Using the spin of an open shell in a 2-RDM bound: H₆⁻ as a trigonal prism with edges of 0.95 Å

H₆⁻, as a trigonal prism (4, 5, 6 above 1, 2, 3) with edges of 0.95 Å. We keep all 7 electrons, in 6 localized ROHF/cc-pVDZ orbitals of the doublet. Filled in the mean field: 1 = s(H2) + s(H3) + s(H5) + s(H6), 2 = s(H1), 3 = s(H4). Half filled: 4 = s(H2) − s(H3) + s(H5) − s(H6). Empty: 5 = s(H2) − s(H3) − s(H5) + s(H6), 6 = σ*(H1–H4).

H = Σ h_pq E_pq + ½ Σ (pq|rs)(E_pq E_rs − δ_qr E_ps), where E_pq = a_p†a_q + b_p†b_q, and a and b annihilate up and down electrons. Our bounds are for this finite model, defined by these rounded integrals, with h_pq = h_qp, (pq|rs) = (qp|rs) = (rs|pq) and all others zero. Repulsion integrals under 12 were replaced by their mean field. All energies are in millihartree.
h11 = −2998, h22 = −2594, h33 = −2594, h44 = −2334, h55 = −1910, h66 = −1910, h12 = −340, h13 = −340, h23 = −52, h26 = −11, h36 = 11
(11|11) = 549, (11|22) = 417, (11|33) = 417, (11|44) = 450, (11|55) = 516, (11|66) = 435, (22|22) = 508, (22|33) = 400, (22|44) = 373, (22|55) = 416, (22|66) = 484, (33|33) = 508, (33|44) = 373, (33|55) = 416, (33|66) = 484, (44|44) = 422, (44|55) = 453, (44|66) = 386, (55|55) = 539, (55|66) = 434, (66|66) = 545
(12|12) = 53, (13|13) = 53, (14|14) = 95, (15|15) = 66, (16|16) = 40, (23|23) = 42, (24|24) = 24, (25|25) = 45, (26|26) = 92, (34|34) = 24, (35|35) = 45, (36|36) = 92, (45|45) = 95, (46|46) = 17, (56|56) = 48
(11|12) = 29, (11|13) = 29, (11|23) = −33, (11|26) = −41, (11|36) = 41, (22|12) = 59, (22|23) = 25, (22|26) = 78, (22|36) = 18, (22|45) = 33, (33|13) = 59, (33|23) = 25, (33|26) = −18, (33|36) = −78, (33|45) = −33, (44|12) = 23, (44|13) = 23, (44|23) = −18, (44|26) = −23, (44|36) = 23, (55|12) = 30, (55|13) = 30, (55|23) = −39, (55|26) = −41, (55|36) = 41, (66|12) = 34, (66|13) = 34, (66|23) = 34, (66|26) = 44, (66|36) = −44
(12|13) = −31, (12|16) = −36, (12|26) = 22, (12|36) = 13, (12|45) = 57, (13|16) = 36, (13|26) = −13, (13|36) = −22, (13|45) = −57, (14|25) = 57, (14|35) = −57, (14|56) = −60, (15|24) = 31, (15|34) = −31, (15|46) = −31, (16|45) = −53, (23|26) = 32, (23|36) = −32, (24|25) = 12, (24|46) = −13, (25|35) = −39, (25|56) = −41, (26|36) = 13, (26|45) = 23, (34|35) = −12, (34|46) = 13, (35|56) = 41, (36|45) = 23

How cheaply can we narrow the window on the energy E of the lowest doublet, and how much comes from its spin alone? The variational 2-RDM (two-electron reduced density matrix) lower bound, or bootstrap, is a semidefinite program. Its unknowns are the one- and two-body moments (expectation values), and it minimizes ⟨H⟩ under conditions that the true state meets. The moments that it finds, the minimizer, need not be those of any state. They can be taken real, and averaged over spin rotations and the changes of orbitals' signs that leave H unchanged. For an open shell, averaging over rotations makes the program smaller but the bound weaker. We start with the sum rules ⟨N⟩ = 7, ⟨E_pq N⟩ = 7⟨E_pq⟩ and ⟨S²⟩ = ¾, and with ⟨O†O⟩ ≥ 0 for every O that removes two electrons (the P condition), adds two (Q) or moves one (G). Our plan from the start is to take the state with Sz = S in place of the average over rotations. In the first step we compare that with some cheap conditions, and then we set a target for the gap. At each later step we try further conditions, going on to larger ones, up to a limit, if none gains much. We shortlist them by their results, and from that list keep the cheapest that meets the target, or else the cheapest that gains at least two thirds as much as the best.

For orbital 1, say, α1 = a1†a1, β1 = b1†b1, α1′ = 1 − α1, n1 = E11, m1 = 2 − n1, q1 = n1 − 1, S1 is its spin, and z1, s1 and d1 project on zero, single and double occupation. A configuration lists the number of electrons in each orbital. The upper bound comes from a truncated configuration-interaction (CI) trial state, here CISD (up to two electrons moved from 222100), at −10281.27. Its main configurations, with their weights rounded down, are 222100 98.0%, 121210 0.33%, 112210 0.33%, 220102 0.24%, 202102 0.24%, 122011 0.16%. We build several such states with the help of full CI, which is affordable here, and pick one with a small error. Full CI also guides the search, by showing how much is left to gain. Numbers are computed in floating point unless they are called proved. Proved bounds are rounded outwards. Unproved energies and gains can be off by 1 in their last digit, as we round them so that they add up. Working uses the printed numbers, an expectation value given without working uses the unrounded moments, and a 0 may be a small number rounded.

Step 1. P, Q and G give −10301.37, which leaves a gap of 20.10. We show a few of the moments, rounded, in units of 10⁻⁴. We mostly pick ones that differ a lot from the trial state's, or that a test below depends on.
moment | meaning | trial state | minimizer
d5 | orbital 5 doubly occupied | 34 | 130
q4 | excess electrons in orbital 4 | 43 | 1763
s4 | orbital 4 singly occupied | 9905 | 8214
S1·S5 | spin correlation of orbital 1 and orbital 5 | 21 | 45
S4·S6 | spin correlation of orbital 4 and σ*(H1–H4) | −3 | 13
E21 | an electron from orbital 1 to s(H1) | 26 | 597
E31 | an electron from orbital 1 to s(H4) | 26 | 597
Against the trial state, the minimizer changes the terms of H that move no electrons by +64.9. Among the others, it saves most on moving an electron from orbital 1 to s(H1) (−23.2), then an electron from orbital 1 to s(H4) (−23.2), then two electrons from orbitals 1 and 4 to orbital 5 and σ*(H1–H4) (−8.3).

In this step we search separately for inequalities that involve the total spin, and reserve up to two numbered tests for them, even if other kinds of test promise more. To find the other numbered tests, we scan thousands of simple inequalities and equations at the minimizer, and pick a few that it breaks, favouring short ones with a large estimated gain. For contrast, we sometimes add one that it meets.

(1) Let T = S4 + S5, the spin of orbitals 4 and 5, and R = S − T. They must couple to spin ½, so T·S = ½(S² + T² − R²) is 0 if T² = 0, and otherwise has these ranges: T² = ¾, −¼ to ¾; T² = 2, −½ to 1. So T² − T·S ≥ 0.
⟨T·R⟩ = ⟨S1·S4 + S2·S4 + S3·S4 + S4·S6 + S1·S5 + S2·S5 + S3·S5 + S5·S6⟩ = −16 + 11 + 11 + 13 + 45 + (−4) + (−4) + (−2) = 54
With T·S = T² + T·R, ⟨T² − T·S⟩ = ⟨−T·R⟩ = −54, which is impossible. The trial state gives 29.1. Mixing in 54/83.1 ≈ 65% of the trial state would repair it, so alone it can close at most that much of the gap.

(2) The spin of orbital 1 can couple to orbital 5 only while that holds one electron, and S1·S5 is −¾ in a singlet and ¼ in a triplet. So S1·S5 ≤ ¼ s5.
⟨¼ s5 − S1·S5⟩ = ¼(18) − 45 = −40.5, which is impossible. The trial state gives 3.1.

(3) An odd number of electrons in orbital 1 leaves a net spin. With Y = m1 − 1 and T = S1 − 2 S5, Y + 2Tz is odd, so its square is at least 1, and averaging over rotations gives 3Y² + 4T² ≥ 3.
⟨Y²⟩ = ⟨1 − m1 + 2 z1⟩ = 10000 − 752 + 2(32) = 9312
⟨T²⟩ = ⟨¾ s1 + 3 s5 − 4 S1·S5⟩ = ¾(687) + 3(18) − 4(45) ≈ 389
⟨3Y² + 4T² − 3⟩ = 3(9312) + 4(389) − 30000 = −508, which is impossible. The trial state gives 809.

Erdahl's T1 condition is ⟨O†O + OO†⟩ ≥ 0 for any sum O of products of three annihilators. The three-body terms cancel. T2 is like T1, but for products of a creator followed by two annihilators. Three sets in braces give the orbitals for each of O's three factors. Doublet or quartet limits O to that spin. We can ask that a few orbitals have a positive reduced density matrix, with only the electron numbers and spins that the other orbitals can complete. Its higher moments are new unknowns, shared with any other condition on those orbitals.
A condition's cost is its number of Lagrange multipliers: one for an equation or inequality, and r(r + 1)/2 for each spin block with r rows, which makes 2034 for P, Q and G. Its least eigenvalue is that of its matrix at the current minimizer, in the moments' units, with a row for each distinct product of operators. Its gain is the rise in the bound when we add it and solve again. A density matrix has a row for each allowed state. Higher moments are chosen to make the least eigenvalue as large as possible, even where kept conditions share them.
Instead of averaging over rotations, we can take the member |ψ⟩ of the multiplet with Sz = S. Its up and down moments are then separate unknowns, the sum rules say that N↑ − 4, N↓ − 3 and S₊ = Σ a_p†b_p annihilate it, and each block has one change in Sz instead of one spin.
To search for good orbitals for a type of condition, we estimate the gains of many choices, solve with up to three of the most promising, and list the best. Other candidates may just take the orbitals of a numbered test. In all we solve with 16 conditions, and list 10.
condition | cost | least eigenvalue | gain
(1) alone | 1 | – | 0.11
(1) for every choice of orbitals | 15 | – | 0.15
density matrix of {1,5} | 15 | −20 | 1.38
(2) for every choice of orbitals | 30 | – | 1.44
(3) for every choice of orbitals | 30 | – | 0.73
density matrix of {1,4,5} | 104 | −5.0 | 2.17
quartet T1 | 210 | −52 | 3.59
T1 on {6}{1,2,3,4}{2,3,4,6} | 211 | −68 | 3.36
doublet T2 on {5,6}†{1,4,6}{3,4,5} | 595 | −74 | 4.32
P, Q and G for Sz = S | 5772 | – | 12.19
Taking Sz = S gains most in this table, but we put a low cap on the others' cost. Adding all of T1 instead would gain 13.06 at a cost of 2695. As planned, we take Sz = S from now on, and the gap falls to 7.91. We set a target of 2.

Step 2.
moment | meaning | trial state | minimizer
q4 | excess electrons in orbital 4 | 43 | 1029
m2n6 | holes in s(H1) times electrons in σ*(H1–H4) | 113 | 292
α2 − β2 | spin density of s(H1) | −7 | 337
α4 − β4 | spin density of orbital 4 | 9890 | 8831
E21 | an electron from orbital 1 to s(H1) | 26 | 349

The negative eigenvalues of the whole T1 matrix, over spin orbitals, add up to −1303 in those units, with most weight on products of the orbitals 236 (10%), 245 (6%), 345 (6%) and 246 (6%). Those of T2 add up to −5714, led by 6†45 (4%), 5†26 (3%), 5†36 (3%) and 6†46 (3%).

(4) This tests the amplitude for moving two electrons from s(H1) and s(H4) to orbital 5 with the T1 operators u = a2b3b6, v = b2a3b6 and w = a5b5b6, writing (u,v) for ⟨u†v + vu†⟩.
(u,u) = ⟨α2β3β6 + α2′β3′β6′⟩ = ⟨β6 + α2′β3′ − α2′β6 − β3′β6⟩ = 94 + 32 − 53 − 79 = −6, which is already impossible
(v,v) = ⟨β2α3β6 + β2′α3′β6′⟩ = ⟨β6 + β2′α3′ − β2′β6 − α3′β6⟩ = 94 + 32 − 79 − 53 = −6, which is already impossible
(w,w) = ⟨α5β5β6 + α5′β5′β6′⟩ = ⟨1 − α5 − β5 − β6 + α5β5 + α5β6 + β5β6⟩ = 10000 − 149 − 68 − 94 + 60 + 65 + 44 = 9858
(u,v) = ⟨−a2†b3†b2a3⟩ = 4
(u,w) = ⟨a5†b5†b3a2⟩ = 356
(v,w) = ⟨−a5†b5†b2a3⟩ = −356
For O = 13u − 13v − w, (O,O) = 169(−6) + 169(−6) + 9858 − 338(4) − 26(356) + 26(−356) = −12034, which is impossible. The trial state gives 7788. So alone it can close at most 12034/19822 ≈ 61% of the gap.

(5) X = q4 + n5 − m1, the electrons in orbitals 1, 4 and 5 less 3, takes integer values, so X² ≥ X.
⟨X⟩ = ⟨q4 + n5 − m1⟩ = 1029 + 218 − 463 = 784
⟨X²⟩ = ⟨1 + 3 α1′ + 3 β1′ − α4 − β4 − α5 − β5 + 2 α1′β1′ − 2 α1′α4 − 2 β1′α4 − 2 α1′β4 − 2 β1′β4 − 2 α1′α5 − 2 β1′α5 − 2 α1′β5 − 2 β1′β5 + 2 α4β4 + 2 α4α5 + 2 β4α5 + 2 α4β5 + 2 β4β5 + 2 α5β5⟩ = 10000 + 3(40) + 3(423) − 9930 − 1099 − 149 − 68 + 2(19) − 2(39) − 2(382) − 2(13) − 2(394) − 2(35) − 2(100) − 2(21) − 2(49) + 2(1072) + 2(87) + 2(68) + 2(38) + 2(20) + 2(60) = 805
⟨½X(X − 1)⟩ = ½(805) − ½(784) = 10.5, so it holds. The trial state gives 49.

(6) In a doublet, the spins of orbital 5 and σ*(H1–H4) are correlated equally along every axis, since S5·S6 − 3 S5z S6z has spin 2, which can't couple ½ to ½.
⟨S5·S6 − 3 S5z S6z⟩ = ⟨−½ α5α6 + ½ β5α6 + ½ α5β6 − a5†b6†b5a6 − ½ β5β6⟩ = −½(82) + ½(39) + ½(65) − 1 − ½(44) = −12, which is impossible.

T2′ extends T2 by letting each of its two squares add its own single annihilators, on any of the same orbitals, to O. Braces limit O to some orbitals. Spin-resolved P, Q and G count only the part of O|ψ⟩ whose spin equals its Sz = M ≥ 0. With O′ = [S₊, O] and O″ = [S₊, O′], its squared norm is ⟨O†O⟩ − ⟨O′†O′⟩/(2M + 2) + ⟨O″†O″⟩/(2(2M + 2)(2M + 3)). The quadrupole sum rules say that all two-body operators of spin 2 have zero expectation in a doublet.
We solve with 17 conditions, and list 12.
condition | cost | least eigenvalue | gain
(4) alone | 1 | – | 0.47
T1 on {2,3,6} | 92 | −45 | 0.96
T2 on {5,6} | 116 | −2.2 | 0.00
quadrupole sum rules | 120 | – | 0.99
T2 on {6}†{1,6}{4,5} | 176 | −31 | 0.75
density matrix of {2,3,6} | 218 | – | 1.32
T1 on {2,3,5,6} | 620 | −45 | 1.34
spin-resolved P | 786 | −11 | 0.09
spin-resolved Q | 786 | −8.4 | 0.25
T2′ on {4,5}†{2,3,6}{2,3,6} | 1232 | −62 | 0.73
T1 on {2,3}{5,6}{1,2,3,4} | 1300 | −37 | 1.04
spin-resolved G | 3294 | −15 | 0.62
We keep T1 on {2,3,6}, and the gap falls to 6.95.

Step 3.
moment | meaning | trial state | minimizer
q4 | excess electrons in orbital 4 | 43 | 806
α1 − β1 | spin density of orbital 1 | 50 | 327
α4 − β4 | spin density of orbital 4 | 9890 | 9064
E21 | an electron from orbital 1 to s(H1) | 26 | 284
E52E53 | electrons from s(H1) to orbital 5 and from s(H4) to orbital 5 | 456 | 703

The negative eigenvalues of T1 add up to −1087, led by 246 (7%), 346 (7%), 245 (6%) and 345 (6%). Those of T2 add up to −4675, led by 6†46 (3%), 6†25 (3%), 6†35 (3%) and 5†26 (3%).

(7) W = 3 S4·S6 − 5 S5·S6 vanishes unless σ*(H1–H4) has an unpaired electron. If only orbital 4 has one too, W ≥ −9/4, and if only 5 has, W ≥ −5/4. If both have, W is −½ in the quartet and −3 or 4 in the doublets. So W ≥ −3 s6.
⟨3 s6 + 3 S4·S6 − 5 S5·S6⟩ = 3(32) + 3(−7) − 5(3) = 60, so it holds. The trial state gives 153.

(8) This tests the amplitude for moving two electrons from s(H1) and s(H4) to orbital 5 with the T1 operators u = b1a4b5, v = a2b3b6, w = b2a3b6 and x = a5b5b6.
(u,u) = ⟨β1α4β5 + β1′α4′β5′⟩ = ⟨β1′ − β1′α4 − β1′β5 + α4β5⟩ = 365 − 324 − 48 + 45 = 38
(v,v) = ⟨α2β3β6 + α2′β3′β6′⟩ = ⟨β6 + α2′β3′ − α2′β6 − β3′β6⟩ = 91 + 25 − 46 − 57 = 13
(w,w) = ⟨β2α3β6 + β2′α3′β6′⟩ = ⟨β6 + β2′α3′ − β2′β6 − α3′β6⟩ = 91 + 25 − 57 − 46 = 13
(x,x) = ⟨α5β5β6 + α5′β5′β6′⟩ = ⟨1 − α5 − β5 − β6 + α5β5 + α5β6 + β5β6⟩ = 10000 − 148 − 68 − 91 + 60 + 60 + 40 = 9853
(u,v) = 0
(u,w) = 0
(u,x) = ⟨a5†b6†b1a4⟩ = 537
(v,w) = ⟨−a2†b3†b2a3⟩ = −1
(v,x) = ⟨a5†b5†b3a2⟩ = 352
(w,x) = ⟨−a5†b5†b2a3⟩ = −352
For O = 8u + 8v − 8w − x, (O,O) = 64(38) + 64(13) + 64(13) + 9853 + 128(0) − 128(0) − 16(537) − 128(−1) − 16(352) + 16(−352) = −5779, which is impossible. The trial state gives 3162. So alone it can close at most 5779/8941 ≈ 65% of the gap.

We solve with 19 conditions, and list 12. From a long list like this one we also drop some at random, but never the best of all.
condition | cost | least eigenvalue | gain
(8) alone | 1 | – | 0.49
(7) alone | 1 | – | 0.00
(8) with any coefficients | 10 | −30 | 0.51
quadrupole sum rules | 120 | – | 0.92
T1 on {2,3,5,6} | 620 | −23 | 0.38
spin-resolved Q | 786 | −11 | 0.20
spin-resolved P | 786 | −7.5 | 0.07
density matrices of {2,3,5}, {2,3,6}, {2,5,6} and {3,5,6} | 872 | – | 1.83
T2 on {2,3,5} | 1422 | −40 | 0.47
T1 on {2,3,4,5,6} | 2660 | −43 | 1.60
spin-resolved G | 3294 | −23 | 0.54
T1 on {5,6}{2,3,4}{1,3,4,5,6} | 3320 | −45 | 1.61
We keep the density matrices of {2,3,5}, {2,3,6}, {2,5,6} and {3,5,6}, and the gap falls to 5.12.

Step 4.
moment | meaning | trial state | minimizer
q4 | excess electrons in orbital 4 | 43 | 565
m2q4 | holes in s(H1) times excess electrons in orbital 4 | 30 | 229
α1 − β1 | spin density of orbital 1 | 50 | 231
α4 − β4 | spin density of orbital 4 | 9890 | 9323
E21 | an electron from orbital 1 to s(H1) | 26 | 207
Against the trial state, the minimizer changes the terms of H that move no electrons by +21.5. Among the others, it saves most on moving an electron from orbital 1 to s(H1) (−7.5), then an electron from orbital 1 to s(H4) (−7.5), then two electrons from orbitals 1 and 4 to orbital 5 and σ*(H1–H4) (−2.6).

The negative eigenvalues of T1 add up to −648, led by 246 (7%), 346 (7%), 125 (7%) and 135 (7%). Those of T2 add up to −2653, led by 5†45 (3%), 5†15 (2%), 6†46 (2%) and 6†45 (2%).

(9) This tests the amplitude for moving two electrons from orbitals 1 and 5 to orbital 4 and σ*(H1–H4) with the T1 operators u = b2b4a6, v = b1b2a5, w = b3b4a6 and x = b2b3a4.
(u,u) = ⟨β2β4α6 + β2′β4′α6′⟩ = ⟨β2′ − β2′β4 − β2′α6 + β4α6⟩ = 32
(v,v) = ⟨β1β2α5 + β1′β2′α5′⟩ = ⟨α5 + β1′β2′ − β1′α5 − β2′α5⟩ = 32
(w,w) = ⟨β3β4α6 + β3′β4′α6′⟩ = ⟨β3′ − β3′β4 − β3′α6 + β4α6⟩ = 32
(x,x) = ⟨β2β3α4 + β2′β3′α4′⟩ = ⟨α4 + β2′β3′ − β2′α4 − β3′α4⟩ = 9519
(u,v) = ⟨−a6†b4†b1a5⟩ = −39
(u,w) = ⟨−b3†b2 + b3†b2β4 + b3†b2α6⟩ = −23
(u,x) = ⟨a6†b4†b3a4⟩ = −237
(v,w) = 0
(v,x) = ⟨−a5†b1†b3a4⟩ = −15
(w,x) = ⟨−a6†b4†b2a4⟩ = −237
For O = 20u + 15v + 13w + x, (O,O) = 400(32) + 225(32) + 169(32) + 9519 + 600(−39) + 520(−23) + 40(−237) + 390(0) + 30(−15) + 26(−237) = −16525, which is impossible. The trial state gives 12039. So alone it can close at most 16525/28564 ≈ 58% of the gap.

We solve with 17 conditions, and list 12.
condition | cost | least eigenvalue | gain
(9) alone | 1 | – | 0.09
(9) with any coefficients | 10 | −21 | 0.10
quadrupole sum rules | 120 | – | 0.62
density matrix of {1,2,3} | 218 | – | 0.30
spin-resolved Q | 786 | −10 | 0.25
spin-resolved P | 786 | −5.0 | 0.06
T2 on {1,2,3}†{1,2}{1,3} | 1020 | −19 | 0.20
T1 on {1,4}{5,6}{2,3,5} | 1166 | −19 | 0.47
spin-resolved G | 3294 | −16 | 0.43
T2 on {4,5,6}†{1,5,6}{1,2,4,6} | 8412 | −31 | 0.41
T2 on {2,3,5,6} | 8432 | −24 | 0.84
all of T1 | 8610 | −36 | 3.24
We keep all of T1, and the gap falls to 1.88.

That meets the target. All three spin-resolved conditions and the quadrupole sum rules, in place of our additions, would leave 6.23. Leaving out each addition in turn would lose 0.00, 0.20 and 3.24. So T1 on {2,3,6}, the costliest that the target can spare, could now be dropped, which would save 92 and leave a gap of 1.88. For comparison, P, Q and G for Sz = S would leave 2.08 with all of T1 at a cost of 8610, or 0.52 with all of T2′ at a cost of 109632.

For the conditions that we kept, the Lagrange multipliers write H as a constant plus terms with nonnegative expectation values (a sum-of-squares certificate, too long to print). Rounding them and the trial state, checking in exact arithmetic and rounding the result outwards proves −10283.15 ≤ E ≤ −10281.26.
Evaluating the certificate in the trial state shows where the remaining gap is, rounded so as to add up: 0.01 in P, 0.33 in Q, 0.45 in G, 0.19 in the density matrices of {2,3,5}, {2,3,6}, {2,5,6} and {3,5,6} and 0.90 in all of T1. The other condition has under 0.01. Full CI gives −10281.75, so 0.48 of the gap is the trial state's own error.